A two-dimensional donor with Rashba coupling

In effective atomic units, H = ½p² + 0.25(σ_xp_y − σ_yp_x) − 1/r, with Pauli matrices σ. Enclose E, the lowest level with J_z = L_z + σ_z/2 = 3/2, in the 2D continuum.

Bounds are rounded outwards (lower ones down, upper ones up), and each ε up to which W ≥ 0 is proved is rounded down. Gaps and percentages come from the printed numbers.

Without the attraction, H₀ has the lowest band ½p² − √((0.25p_y)² + (0.25p_x)²). Its minimum is at |p| = 0.25, where the energy is E₀ = −0.25²/2 = −0.03125.

Absorbing the coupling into a matrix gauge field costs at most (0.0625 + 0.0625)/2, so the diamagnetic inequality gives E ≥ −2 − 0.0625 = −2.0625. Giving 0.36p² to the attraction puts its lowest level in this sector, n = 3/2, at −(2/9)/0.72. Then the band of H₀ − 0.36p² starts at −0.25²/0.56 = −25/224. Together, E ≥ −0.4203. From above, the trial function r e^(−λr) with n, m, spin = 3/2, 1, ↑ has ⟨H⟩ = 0.5λ² − (2/3)λ, and λ = 0.67 gives E ≤ −0.2222.

To prove E ≥ ε, show that H − ε has no negative eigenvalue. For a share t of the kinetic energy, write H − ε = [t(p² + λ²)/2 − 1/r] + W. The bracket is diagonal in the Sturmians, which are Coulomb functions with the common exponent λ and ⟨1/r⟩ = 1. Its entries are tλn − 1, with n = radial nodes + |m| + ½, so only the first few are negative. If W ≥ 0, then W ≥ WP(PWP)⁻¹PW for any projector P (Aronszajn), and with P on a few Sturmians that leaves a finite matrix. For one function φ, with w = ⟨s, Wφ⟩ on each Sturmian s, the determinant changes sign, so that one negative eigenvalue is lifted, if ⟨φ, Wφ⟩ + Σw²/(tλn − 1) < 0. Sturmians left out of a table have w = 0.

Take t = 0.695, λ = 0.8 and ε = −0.3264. Then the band of H₀ − 0.3475p² starts at −0.25²/0.61 = −25/244. That is at least ε + tλ²/2 = −0.104, so W ≥ 0. For the single Sturmian φ with n, m, spin = 3/2, 1, ↑,
  Wφ = [0.366/r + 0.0064 + 0.25(σ_xp_y − σ_yp_x)]φ.
The table has each operator's element between s and φ at λ = 1. By scaling, w is their sum with the weights 0.0064/0.8 = 0.008 and 0.25, plus 0.366 for s = φ.
s (n, m, spin) | overlap | σ_xp_y − σ_yp_x | w | tλn − 1 | w²/(tλn − 1)
3/2, 1, ↑ | 3/2 | 0 | 0.3780 | −0.166 | −0.8607
5/2, 1, ↑ | −√3/2 | 0 | −0.006928 | 0.39 | 1.2e-4
5/2, 2, ↓ | 0 | √3 | 0.4330 | 0.39 | 0.4807
The last column and ⟨φ, Wφ⟩ = 0.3780 add up to −0.0019 < 0. That lifts the bracket's only negative entry, so E ≥ −0.3264.

A mixture φ = Σ c·s does better, at t = 0.68, λ = 0.8 and ε = −0.317. Then the band of H₀ − 0.34p² starts at −0.25²/0.64 = −25/256. That covers ε + tλ²/2 = −0.0994. With ⟨X⟩ for ⟨s, Xφ⟩ at λ = 0.8,
  w = ⟨s, Wφ⟩ = 0.256·n·c − 0.003⟨1⟩ + 0.25⟨σ_xp_y − σ_yp_x⟩.
s (n, m, spin) | c | ⟨1⟩ | ⟨σ_xp_y − σ_yp_x⟩ | w | tλn − 1 | w²/(tλn − 1)
3/2, 1, ↑ | 20 | 37.50 | −15.59 | 3.670 | −0.184 | −73.20
5/2, 1, ↑ | 0 | −19.88 | 0 | 0.05964 | 0.36 | 0.0099
5/2, 2, ↓ | −9 | −28.13 | 35.35 | 3.162 | 0.36 | 27.77
7/2, 1, ↑ | −1 | −4.375 | 6.364 | 0.7081 | 0.904 | 0.5547
7/2, 2, ↓ | 0 | 12.58 | 0 | −0.03774 | 0.904 | 0.0016
9/2, 1, ↑ | 0 | 2.4206 | 0 | −0.007262 | 1.448 | 3.6e-5
9/2, 2, ↓ | 0 | 0 | −2.7386 | −0.6847 | 1.448 | 0.32
Here Σ cw = 44.23 and the last column sums to −44.54. Their total is negative, so E ≥ −0.317.

Now P takes all Sturmians with n ≤ N. The upper bound is Rayleigh–Ritz's in the same shells, with its own λ, and both are checked in interval arithmetic.
N | functions | λ | t | lower | upper | gap/binding | seconds, given λ
3/2 | 1 | 0.8 | 0.695 | −0.327 | −0.222 | 0.37 | 0.008
5/2 | 3 | 0.8 | 0.68 | −0.31714 | −0.3149 | 0.0079 | 0.007
7/2 | 5 | 0.8 | 0.68 | −0.316523 | −0.31634 | 6.4e-4 | 0.007
11/2 | 9 | 0.8 | 0.68 | −0.316492969 | −0.31649265 | 1.1e-6 | 0.007
15/2 | 13 | 0.8 | 0.68 | −0.31649291929 | −0.31649291886 | 1.5e-9 | 0.008
The binding energy obeys 0.28524291886 ≤ E₀ − E ≤ 0.28524291929, and relative gaps use its lower end. The earlier lower bounds fall short of the best upper one by 612% (diamagnetic inequality), 36% (shared kinetic energy), 3.5% (one-function projection) and 0.18% (mixture).

Perturbation theory from −2/9 adds −0.125 (|m| = 2) at second order. Its total, −0.3472, is below the best lower bound by 11% of the binding energy.

At N = 7/2 and λ = 0.8, a small t leaves more Sturmians with tλn < 1, and a large t makes W ≥ 0 fail sooner:
t | 1/(tλ) | W ≥ 0 is proved up to ε = | lower
0.07 | 17.9 | −0.0561 | none found
0.2 | 6.25 | −0.1031 | none found
0.4 | 3.13 | −0.1801 | −0.31712
0.68 | 1.84 | −0.3153 | −0.316523
0.83 | 1.51 | −0.4495 | −0.450

The best Ritz function's moments (uncertified), with the first trial's in brackets, are ⟨1/r⟩ ≈ 0.476 (0.447), ⟨r⟩ ≈ 2.75 (2.99), ⟨σ_xp_y − σ_yp_x⟩ ≈ −0.627 (0) and ⟨σ_z⟩ ≈ 0.502 (1.00). The weights of abs(m) = 1 and 2 are 0.7512 and 0.2488.

Other levels, bounded the same way:
sector | level | lower | upper | level − E ≥ | ≤
J_z = 1/2 | 1 | −2.06180 | −2.06179 | −1.74531 | −1.74529
J_z = 5/2 | 1 | −0.17058 | −0.17056 | 0.14591 | 0.14594

The sector's lowest level of H + g(σ_xp_y − σ_yp_x) is concave in g, and its slope is the mean ⟨σ_xp_y − σ_yp_x⟩. So the chords between lower bounds at ±g and E ≤ −0.31649291886 enclose that mean.
g | lower at g | lower at −g | mean ≥ | ≤
0.07 | −0.36346446273 | −0.27614678159 | −0.672 | −0.576
0.007 | −0.32091334728 | −0.31213792665 | −0.6315 | −0.6221
0.0008 | −0.31699482329 | −0.31599186985 | −0.6274 | −0.6263